The hyperfine ground state of a copper complex with 31 nuclei

A spin 1/2, S₁, has H = Σ A S₁·I (model values, MHz) with 1 × ⁶³Cu (I = 3/2, A = 40), 2 × ¹⁴N (I = 1, A = 30), 4 × ¹H (I = 1/2, A = 10), 2 × ¹H (I = 1/2, A = 6), 4 × ³⁵Cl (I = 3/2, A = 5), 8 × ³¹P (I = 1/2, A = 4), 8 × ³¹P (I = 1/2, A = 1) and 2 × ¹H (I = 1/2, A = −12). Bound the lowest energy E₀.

Bounds are rounded outwards (lower ones down, upper ones up), term by term in the sums for δ. Errors come from the printed bounds.

E₀ is at least the sum of the minima of H's parts, and for spins a ≤ b a dot product lies between −a(b+1) and ab. Nucleus by nucleus, E₀ ≥ −40×(1/2)×(3/2 + 1) − 2×30×(1/2)×(1 + 1) − 4×10×(1/2)×(1/2 + 1) − 2×6×(1/2)×(1/2 + 1) − 4×5×(1/2)×(3/2 + 1) − 8×4×(1/2)×(1/2 + 1) − 8×1×(1/2)×(1/2 + 1) − 2×12×(1/2)×(1/2) = −210.

Call the groups' total spins S₂ to S₉. A star of bonds has no sign problem, so by Perron–Frobenius the ground state has each at its largest size, K = 3/2 for S₂, 2×1 = 2 for S₃, 4×1/2 = 2 for S₄, 2×1/2 = 1 for S₅, 4×3/2 = 6 for S₆, 8×1/2 = 4 for S₇, 8×1/2 = 4 for S₈ and 2×1/2 = 1 for S₉. Lieb–Mattis gives its total spin, S = |3/2 + 2 + 2 + 1 + 6 + 4 + 4 − 1 − 1/2| = 19. The collinear state gives E₀ ≤ −(1/2)×(40×3/2 + 30×2 + 10×2 + 6×1 + 5×6 + 4×4 + 1×4 + 12×1) = −104, and group by group E₀ ≥ −40×(1/2)×(3/2 + 1) − 30×(1/2)×(2 + 1) − 10×(1/2)×(2 + 1) − 6×(1/2)×(1 + 1) − 5×(1/2)×(6 + 1) − 4×(1/2)×(4 + 1) − 1×(1/2)×(4 + 1) − 12×(1/2)×1 = −152.

Slice the couplings into nested layers, each with one coupling to a sum of spins S(…):
  10 S₁·S₂ ≥ −10×(1/2)×(3/2 + 1) = −12.5
  20 S₁·S(2,3) ≥ −20×(1/2)×(7/2 + 1) = −45
  4 S₁·S(2,3,4) ≥ −4×(1/2)×(11/2 + 1) = −13
  S₁·S(2,3,4,5) ≥ −1×(1/2)×(13/2 + 1) = −3.75
  S₁·S(2…6) ≥ −1×(1/2)×(25/2 + 1) = −6.75
  3 S₁·S(2…7) ≥ −3×(1/2)×(33/2 + 1) = −26.25
  S₁·S(2…8) ≥ −1×(1/2)×(41/2 + 1) = −10.75
  −12 S₁·S₉ ≥ −12×(1/2)×1 = −6
So E₀ ≥ −124.

The negative couplings give at least −6, and the positive ones can be treated better. For spin 1/2 and A > 0 the ground state has every group up and the central spin down, mixed with single flip-flops. Its energy is −ΣAK/2 − δ, where the secular equation reads δ = Σ A²K/(2ΣAK + 2δ − A). Here 2ΣAK = 392 and A²K = 40²×3/2 = 2400, 30²×2 = 1800, 10²×2 = 200, 6²×1 = 36, 5²×6 = 150, 4²×4 = 64, 1²×4 = 4. The right side falls with δ, so upper and lower bounds alternate, starting from half the largest A:
  δ ≤ 20 gives δ ≥ 2400/392 + 1800/402 + 200/422 + 36/426 + 150/427 + 64/428 + 4/431 ≥ 6.12 + 4.47 + 0.47 + 0.08 + 0.35 + 0.14 + 0.009 = 11.639
  δ ≥ 11.639 gives δ ≤ 2400/375.278 + 1800/385.278 + 200/405.278 + 36/409.278 + 150/410.278 + 64/411.278 + 4/414.278 ≤ 6.4 + 4.68 + 0.5 + 0.09 + 0.37 + 0.16 + 0.01 = 12.21
  δ ≤ 12.21 gives δ ≥ 2400/376.42 + 1800/386.42 + 200/406.42 + 36/410.42 + 150/411.42 + 64/412.42 + 4/415.42 ≥ 6.375 + 4.658 + 0.492 + 0.087 + 0.364 + 0.155 + 0.009 = 12.14
  δ ≥ 12.14 gives δ ≤ 2400/376.28 + 1800/386.28 + 200/406.28 + 36/410.28 + 150/411.28 + 64/412.28 + 4/415.28 ≤ 6.379 + 4.66 + 0.493 + 0.088 + 0.365 + 0.156 + 0.01 = 12.151
So E₀ ≥ −6 − (392/4 + 12.151) = −116.151.

From above, couple spins of sizes a and b to c (a ⊗ b → c), step by step. In a coupled state Sᵢ acts as gᵢS(X) (projection theorem), with g = 1 at first. Joining X to Y adds the energy G times the product S(X)·S(Y), where G = Σ A gᵢgⱼ over the bonds between them:
  Align S(2,3,4) to 11/2: g = 3/11 for spin 3/2 and 4/11 for spin 2.
  Align S(5,7,8) to 9: g = 1/9 for spin 1 and 4/9 for spin 4.
  S₁ with S(2,3,4), 1/2 ⊗ 11/2 → 5: product (30 − 0.75 − 35.75)/2 = −3.25, G = 40×(3/11) + 30×(4/11) + 10×(4/11) = 280/11, energy −910/11; g scales by (0.75 − 3.25)/30 = −1/12 and 13/12.
  S(1,2,3,4) with S₆, 5 ⊗ 6 → 11: product (132 − 30 − 42)/2 = 30, G = 5×(−1/12) = −5/12, energy −12.5; g scales by (30 + 30)/132 = 5/11 and 6/11.
  S(1,2,3,4,6) with S₉, 11 ⊗ 1 → 10: product (110 − 132 − 2)/2 = −12, G = −12×(−5/132) = 5/11, energy −60/11; g scales by (132 − 12)/110 = 12/11 and −1/11.
  S(1,2,3,4,6,9) with S(5,7,8), 10 ⊗ 9 → 19: product (380 − 110 − 90)/2 = 90, G = 6×(−5/121)×(1/9) + 4×(−5/121)×(4/9) + 1×(−5/121)×(4/9) = −130/1089, energy −1300/121.
So E₀ ≤ −910/11 − 12.5 − 60/11 − 1300/121 < −111.42, with S = 19.

Diagonalizing 154 states certifies −115.91 ≤ E₀ ≤ −115.90 MHz. Measured from the upper end, and relative to the 11.9 that it gains below the collinear state, the errors are 791% for nuclei, 303% for groups, 68% for layers, 2.1% for δ and 38% for the coupled state. At total Sᶻ = 19, ⟨Sᶻ⟩ ≈ −0.439 for S₁, 1.451 for S₂, 1.956 for S₃, 1.988 for S₄, 0.997 for S₅, 5.986 for S₆, 3.993 for S₇, 3.999 for S₈ and −0.931 for S₉.